A Delsarte–Yudin test of the axes through an eigenspace embedding of the M22 graph as a ground state of 1/(r² + 1) on ℝP⁵⁴

N = 77 undirected axes in ℝ⁵⁵ act as classical particles. Two at an angle θ have the distance r = sin θ. The energy E sums 1/(r² + 1) over all 2926 pairs, and E₀ is its minimum. The candidate is the axes through the vertices of the M22 graph, which is distance-regular with intersection array {16, 15; 1, 4}, projected on the eigenspace 2 of its adjacency matrix and normalized.

Bounds are rounded outwards (lower ones down, upper ones up). Unlike other decimals, differences from a bound (also as percentages) use its printed value.

A vertex has 16, 60 others at graph distances 1, 2. The eigenvalue equation for the inner products t_i at distance i reads 16t₁ = 2, 1 + 15t₂ = 2t₁, so they are 1/8, −1/20. Their squares sum to 7/5 over all vertices, which confirms the dimension 77/(7/5) = 55. For axes these inner products are squared.

With t = cos²θ, a pair has f(t) = 1/(2 − t). The zonal polynomials of ℝP⁵⁴ are P₁ = (55t − 1)/54, P₂ = (1121t² − 114t + 1)/1008, P₃ = (75579t³ − 17995t² + 885t − 5)/58464, … Decimals are calculated from unrounded values, and then rounded.
t | partners n | f | P₁ | P₂ | P₃
1/400 | 60 | 400/799 | −23/1440 | 5501/7680000 | −4.9582×10⁻⁵
1/64 | 16 | 64/127 | −1/384 | −33/65536 | 8.0787×10⁻⁵
So E/N = ½ Σ n f = 1933088/101473. The candidate's structure factors S_k = 1 + Σ n P_k are S₁ = 0, S₂ = 529879/512000, S₃ = 0.99832, so it's a 1-design. Any configuration's S_k are sums of squares, and for h = Σ c_k P_k,
2E/N = 77c₀ − h(1) + Σ n (f − h) + Σ_(k≥1) c_k S_k.
A bound needs h ≤ f and c₁, c₂, … ≥ 0.

Interpolating f at its own 1/400, 1/400, 1/64, 1/64 gives Newton coefficients 400/799, 160000/638401, 0.126299804, 0.0636471454, and h = 0.504670222 + 0.258715381 P₁ + 0.126014535 P₂ + 0.0492341353 P₃. It proves E₀/N ≥ 18.96048, and misses the candidate by (c₂S₂ + c₃S₃)/2 ≈ 0.0898.

With S₁ = 0 the 76 partners have the mean t = 1/190, so Jensen's inequality suggests a tangent there. At t = 1/190, f = 190/379 and f′ = 36100/143641, so the tangent is h = 0.504565992 + 0.246751529 P₁. The slack f − h = (36100/143641)(t − 1/190)²/(2 − t) is nonnegative on [0, 1). Hence E₀/N ≥ (77c₀ − h(1))/2 ≈ (77 × 0.504565992 − 107920/143641)/2, and
19.050131 ≤ E₀/N ≤ 19.050270.

These bounds differ by 0.000139, which is 0.11% of the 0.127 saved over random positions. Of the slack, 20.9% comes from t = 1/400 and 79.1% from t = 1/64.